²⁷Mg in Elliott's model with pairing: Casimir bounds

²⁷Mg is modelled as four protons and seven neutrons in the sd shell, a finite basis of six oscillator orbitals, outside ¹⁶O. In MeV,
H = −0.02 Q·Q − 0.4 P,
where Q = Σ √(16π/5) r²Y₂ is Elliott's quadrupole operator within the shell (oscillator length 1), and P is isovector pairing, which has the eigenvalue 6 on one fully coherent L = S = 0 pair. Bound the ground-state energy E.

After allowing for any numerical error, bounds are rounded outwards (lower ones down, upper ones up). Gaps come from the printed numbers.

E is at least the sum of the terms' separate minima, which group theory bounds. Q·Q = 4C − 3L(L + 1) ≤ 4C, with the SU(3) Casimir C = λ² + μ² + λμ + 3λ + 3μ. The orbital symmetry is a Young diagram of 11 boxes, with at most four columns (for the four spin–isospin states), the first two holding at least 7. Its greatest C comes from giving its rows to orbitals (n_z, n_x, n_y) in an extreme order, with λ = Σ(n_z − n_x) and μ = Σ(n_x − n_y). For [4 4 2 1],
4·(2,0,0) + 4·(1,1,0) + 2·(1,0,1) + (0,2,0) = (14, 6, 2), so (λ, μ) = (8, 4) and C = 148.
Another order gives 4·(2,0,0) + 4·(1,1,0) + 2·(0,2,0) + (1,0,1) = (13, 8, 1), so (λ, μ) = (5, 7) and C = 145.
The best eight of the 15 diagrams are:
diagram | quanta | (λ, μ) | C | −0.08 C
[4 4 2 1] | (14, 6, 2) | (8, 4) | 148 | −11.84
[4 3 3 1] | 4·(2,0,0) + 3·(1,1,0) + 3·(1,0,1) + (0,2,0) = (14, 5, 3) | (9, 2) | 136 | −10.88
[4 4 1 1 1] | 4·(2,0,0) + 4·(1,1,0) + (1,0,1) + (0,2,0) + (0,1,1) = (13, 7, 2) | (6, 5) | 124 | −9.92
[4 3 2 2] | 4·(2,0,0) + 3·(1,1,0) + 2·(1,0,1) + 2·(0,2,0) = (13, 7, 2) | (6, 5) | 124 | −9.92
[4 3 2 1 1] | 4·(2,0,0) + 3·(1,1,0) + 2·(1,0,1) + (0,2,0) + (0,1,1) = (13, 6, 3) | (7, 3) | 109 | −8.72
[3 3 3 2] | 3·(2,0,0) + 3·(1,1,0) + 3·(0,2,0) + 2·(1,0,1) = (11, 9, 2) | (2, 7) | 94 | −7.52
[4 2 2 2 1] | 4·(2,0,0) + 2·(1,1,0) + 2·(1,0,1) + 2·(0,2,0) + (0,1,1) = (12, 7, 3) | (5, 4) | 88 | −7.04
[3 3 3 1 1] | 3·(2,0,0) + 3·(1,1,0) + 3·(0,2,0) + (1,0,1) + (0,1,1) = (10, 10, 2) | (0, 8) | 88 | −7.04

The SO(5) quasi-spin Casimir gives P = (11 − v)(19 − v)/8 + [t(t + 1) − T(T + 1)]/2, when v nucleons of isospin t are unpaired. For T ≥ 3/2, its greatest values are 21 at (v, t, T) = (1, 1/2, 3/2), 37/2 at (1, 1/2, 5/2), 16 at (3, 3/2, 3/2), 15 at (1, 1/2, 7/2) and 29/2 at (3, 1/2, 3/2). Together, E ≥ −11.84 − 0.4·21 = −20.24 MeV.

The density-matrix conditions DQG (⟨O†O⟩ ≥ 0 for O quadratic in the nucleon operators) and T1, T2 (⟨O†O + OO†⟩ ≥ 0 for cubic O), averaged over isospin with ⟨T²⟩ ≥ 15/4, treat the terms together. The caps Q·Q ≤ 592 and P ≤ 21 can be added to them. Gaps to the best upper bound are shares of the quadrupole energy's cap, 11.84 MeV, and the relaxations' means are uncertified.
method | bound | gap | ⟨Q·Q⟩ | ⟨P⟩ | time
separate minima | ≥ −20.24 | 29% | – | – | –
DQG | ≥ −28.78 | 101% | 965.32 | 23.68 | 50 ms
DQG, caps | ≥ −20.24 | 29% | 592.00 | 21.00 | 60 ms
DQG, T1, T2 | ≥ −19.85 | 26% | 598.80 | 19.68 | 0.7 s
DQG, T1, T2, caps | ≥ −19.85 | 26% | 592.00 | 20.01 | 0.7 s
Hartree–Fock | ≤ −13.24 | – | 522.09 | 7.00 | 0.1 s
diagonalization | ≤ −16.80 | – | 491.86 | 17.41 | 3 s

The DQG optimum exceeds Q·Q's cap by 373.32 and P's cap by 2.68. Adding one cap alone raises its bound to −21.55 for Q·Q and −28.06 for P. With T1 and T2, the optimum exceeds Q·Q's cap by 6.8. Bounding only the mean of T² admits states of lower isospin, for which these caps needn't hold. In the best trial state, the terms fall short of their caps by 0.02·(592 − 491.86) ≈ 2.00 MeV (Q·Q) and 0.4·(21 − 17.41) ≈ 1.44 MeV (P). In all, −19.85 ≤ E ≤ −16.80 MeV, with the lower bound from the row for DQG, T1 and T2, whose own certificate isn't printed. Since no other term can pass its cap, the ground state has ⟨Q·Q⟩ ≥ (16.80 − 0.4·21)/0.02 ≥ 420.